The spinless Salpeter equation for a particle of mass 1 in an inverse square root

In the continuum in three dimensions (ħ = c = 1), H = √(p² + 1) + V(r), with V = −0.5/√r. Bound the lowest level E for ℓ = 0, 1 and 2. Gaps are relative to the binding energy below 1.

Bounds are rounded outwards (lower ones down, upper ones up). Gaps and other percentages come from the printed numbers.

Two local substitutes for the root give lower bounds. One is Herbst's inequality, which in the sector ℓ is |p| ≥ C/r with C = 2Γ(ℓ/2 + 1)²/Γ(ℓ/2 + ½)². It's applied after √(p² + 1) ≥ s|p| + √(1 − s²) for any s in [0, 1]. The other uses that the square root is operator monotone: for any φ(r), 1 + p² ≥ M = 1 + φ′ + (2ℓ + 2)φ/r − φ², so H ≥ V + √M if M ≥ 0. From above, the root lies below each tangent (1 + p² + μ²)/(2μ), which gives a Schrödinger operator, and Ritz's method can take it exactly in momentum space. All bounds are proved in interval arithmetic. Brackets show the gap to the best bound on the other side.

For ℓ = 0, where the binding energy is about 0.226 (uncertified):
- With C = 2/π and s = 0.45, V + 0.45C/r ≥ −0.2182, with its minimum at r ≈ 1.3, and the mass adds about 0.8930, so E ≥ 0.674 (44%).
- φ = 0.4 gives M = 0.8/r + 0.84 and E ≥ 0.759 (6.7%), tightest at r ≈ 2.1.
- φ = 0.517 − 0.54/(2 + r) gives M = 1.034/r + 0.732711 − 1.08/(r(2 + r)) + 0.55836/(2 + r) + 0.2484/(2 + r)² and E ≥ 0.7728 (0.61%), tightest at r ≈ 3.7.
- The best φ solves a Klein–Gordon problem: a validated node count shows 1 + p² ≥ max(0.77349 − V, 0)², so E ≥ 0.77349 (0.30%).
- The nonrelativistic tangent μ = 1 adds 1 to the level of p²/2 + V, at most −0.219020, so E ≤ 0.78098 (3.3%).
- The tangent μ = 1.078 adds about 1.002822 to the level of p²/2.156 + V, at most −0.224573, so E ≤ 0.77825 (2.1%).
- The radial function e^(−0.44r) has ⟨V⟩ = −3√22 √π/80 ≈ −0.311758 and ⟨p²⟩ = 0.1936, so Jensen's inequality would put its kinetic term below 1.092521. Its momentum density, ∝ p²/(p² + 0.1936)⁴, gives about 1.086122, so E ≤ 0.77437 (0.39%).
- Polynomials of 4, 6 and 8 terms times e^(−0.8r) give E ≤ 0.7742381, 0.7741749 and 0.7741736 (1.1 s).
So 0.77349 ≤ E ≤ 0.7741736, a gap of 0.30%. The last Ritz step gained 0.19% of that.

For ℓ = 1, where the binding energy is about 0.145 (uncertified):
- With C = π/2 and s = 0.34, V + 0.34C/r ≥ −0.1171, with its minimum at r ≈ 4.6, and the mass adds about 0.9404, so E ≥ 0.823 (22%).
- φ = 0.33 gives M = 1.32/r + 0.8911 and E ≥ 0.8499 (3.2%), tightest at r ≈ 6.3.
- φ = 0.18 + 0.2423r/(5 + r) gives M = 0.72/r + 0.9676 + 1.2115/(5 + r) − 0.087228r/(5 + r) − 0.2423r/(5 + r)² − 0.05870929r²/(5 + r)² and E ≥ 0.85443 (0.12%), tightest at r ≈ 3.2 and 8.3.
- The best φ gives E ≥ 0.854561 (0.029%).
- The nonrelativistic tangent μ = 1 adds 1 to the level of p²/2 + V, at most −0.1433054, so E ≤ 0.856695 (1.5%).
- The tangent μ = 1.05 adds about 1.0011905 to the level of p²/2.1 + V, at most −0.1456551, so E ≤ 0.855536 (0.67%).
- The radial function r e^(−0.33r) has ⟨V⟩ = −7√66 √π/512 ≈ −0.1968679 and ⟨p²⟩ = 0.1089, so Jensen's inequality would put its kinetic term below 1.0530433. Its momentum density, ∝ p⁴/(p² + 0.1089)⁶, gives about 1.0516990, so E ≤ 0.854832 (0.19%).
- Polynomials of 4, 6 and 8 terms times r e^(−0.6r) give E ≤ 0.85468434, 0.85460424 and 0.85460377 (1.5 s).
So 0.854561 ≤ E ≤ 0.85460377, a gap of 0.029%. The last Ritz step gained 1.1% of that.

For ℓ = 2, where the binding energy is about 0.112 (uncertified):
- With C = 8/π and s = 0.29, V + 0.29C/r ≥ −0.0847, with its minimum at r ≈ 8.7, and the mass adds about 0.9570, so E ≥ 0.872 (14%).
- φ = 0.28 gives M = 1.68/r + 0.9216 and E ≥ 0.8856 (2.3%), tightest at r ≈ 10.
- φ = 0.162 + 0.2192r/(10 + r) gives M = 0.972/r + 0.973756 + 1.5344/(10 + r) − 0.0710208r/(10 + r) − 0.2192r/(10 + r)² − 0.04804864r²/(10 + r)² and E ≥ 0.888128 (0.049%), tightest at r ≈ 7.4 and 16.
- The best φ gives E ≥ 0.8881750 (0.0070%).
- The nonrelativistic tangent μ = 1 adds 1 to the level of p²/2 + V, at most −0.11075290, so E ≤ 0.8892471 (0.96%).
- The tangent μ = 1.038 adds about 1.00069557 to the level of p²/2.076 + V, at most −0.11213830, so E ≤ 0.8885573 (0.34%).
- The radial function r² e^(−0.28r) has ⟨V⟩ = −231√14 √π/10240 ≈ −0.149606677 and ⟨p²⟩ = 0.0784, so Jensen's inequality would put its kinetic term below 1.03846040. Its momentum density, ∝ p⁶/(p² + 0.0784)⁸, gives about 1.037965981, so E ≤ 0.8883594 (0.16%).
- Polynomials of 4, 6 and 8 terms times r² e^(−0.4r) give E ≤ 0.888182883, 0.888182875 and 0.888182875 (1.5 s).
So 0.8881750 ≤ E ≤ 0.888182875, a gap of 0.0070%. The last Ritz step gained under 0.1% of that.

The step from ℓ = 0 to ℓ = 1 is therefore between 0.08038 and 0.08112.